Magnetization steps of spins 1/2 on a 13-site fragment of the triangular lattice

All 13 sites have spin s = 1/2. H = Σ J Sᵢ·Sⱼ over 18 bonds:
J = 1 on 1–3, 1–4, 2–5, 2–6, 3–4, 4–5, 4–7, 5–6, 5–7, 7–9, 7–10, 8–9, 8–12, 9–10, 9–12, 10–11, 10–13, 11–13
Bound the lowest energy E(S) of each total spin. With M the total Sᶻ, which M are provably the ground state's in H − hM?

Bounds on E(S) are rounded outwards (lower ones down, upper ones up), and the largest ε is rounded up. Gaps, steps and percentages come from the printed numbers.

The polarized state has E(13/2) = 18×0.25 = 4.5. A magnon Σ uᵢS⁻ᵢ lowers this by ε if εuᵢ = Σⱼ J sⱼ(uᵢ − uⱼ). Here Σⱼ J sⱼ is 1 on {1,2,3,6,8,11,12,13} and 2 on {4,5,7,9,10}, which leads to ε(ε − 3/2)⁴(ε² − 2ε + 1/4)(ε² − 3ε + 3/4)²(ε² − 4ε + 13/4) = 0. The largest ε is the top root of ε² − 4ε + 13/4, just under 2.8661. Magnons are bosons whose hard cores and SᶻSᶻ repulsion (J > 0) only raise the energy, so E(13/2 − k) ≥ 4.5 − 2.8661k, and ε is the saturation field.

For S = 9/2, split H − 1.5M into solvable pieces, whose minima add up to a lower bound. S(A) sums the spins on the sites A. M′ is a piece's own M:
  0.5 S(1,3,4)² − 1.5M′ is least at spin 1/2: 0.5×0.75 − 1.5×(1/2) = −0.375; likewise S(2,5,6)², S(8,9,12)² and S(10,11,13)²
  0.5 S(4,5,7)² is least at spin 1/2: 0.5×0.75 = 0.375; likewise S(7,9,10)²
The pieces' fields total 1.5 on 1…6, 8…13; 0 on 7. The field missing on single spins costs at most 1.5×(1/2) = 0.75. Subtract the squares' s(s+1) terms, 6.75. The sum is −4×0.375 + 2×0.375 − 0.75 − 6.75 = −8.25, so at M = S, E(S) ≥ −8.25 + 1.5S.

A moment bound minimizes ⟨H⟩ requiring only ⟨O†O⟩ ≥ 0 for spin polynomials O of a given degree (at degree 3, scalars and vectors on connected sites), and that S² acts as S(S+1) in the moments used. From degree 2 it also uses two facts about a sector's lowest state: ⟨[H, Sᵢ·Sⱼ×Sₖ]⟩ = 0, and ⟨[O, [H, O]]⟩ ≥ 0 for O = Σ c Sᵢ·Sⱼ. At S = 9/2 the sizes are 10 (<0.1 s), 114 (0.2 s) and 180 (0.3 s) moments. Certified bounds on E(S), with the pieces retuned for each S:
S | multiplets | magnons ≥ | pieces ≥ | degree 1 ≥ | degree 2 ≥ | degree 3 ≥ | trial ≤
11/2 | 12 | 1.633 | 1.500 | −3.394 | 1.609 | 1.633 | 1.634
9/2 | 65 | −1.233 | −1.500 | −4.640 | −0.950 | −0.950 | −0.949
7/2 | 208 | −4.099 | −3.000 | −5.547 | −2.619 | −2.410 | −2.371
5/2 | 429 | −6.965 | −4.500 | −6.203 | −3.822 | −3.729 | −3.709
3/2 | 572 | −9.831 | −4.500 | −6.607 | −4.353 | −4.237 | −4.190
1/2 | 429 | −12.697 | −4.500 | −6.751 | −4.501 | −4.501 | −4.499

Relative to the spectrum's width, about 4.5 + 4.499 = 8.999, the worst gaps to the trial energies are 91% for magnons (at S = 1/2), 8.8% for pieces (at S = 5/2), 56% for degree 1 (at S = 11/2), 2.8% for degree 2 (at S = 7/2) and 0.52% for degree 3 (at S = 3/2).

M = S is lowest wherever its trial energy − hS is below the lower bound − hS′ of every other spin S′. That proves these steps below saturation:
  M = 1/2 between h = 0 and −4.237 + 4.499 = 0.262
  M = 3/2 between h = −4.19 + 4.5 = 0.31 and −3.729 + 4.19 = 0.461
  M = 5/2 between h = −3.709 + 4.237 = 0.528 and −2.41 + 3.709 = 1.299
  M = 7/2 between h = −2.371 + 3.729 = 1.358 and −0.95 + 2.371 = 1.421
  M = 9/2 between h = −0.949 + 2.41 = 1.461 and 1.633 + 0.949 = 2.582
  M = 11/2 between h = 1.634 + 0.95 = 2.584 and 4.5 − 1.634 = 2.866
The widest of these, at 9/13 of the full M, spans 39% of the saturation field.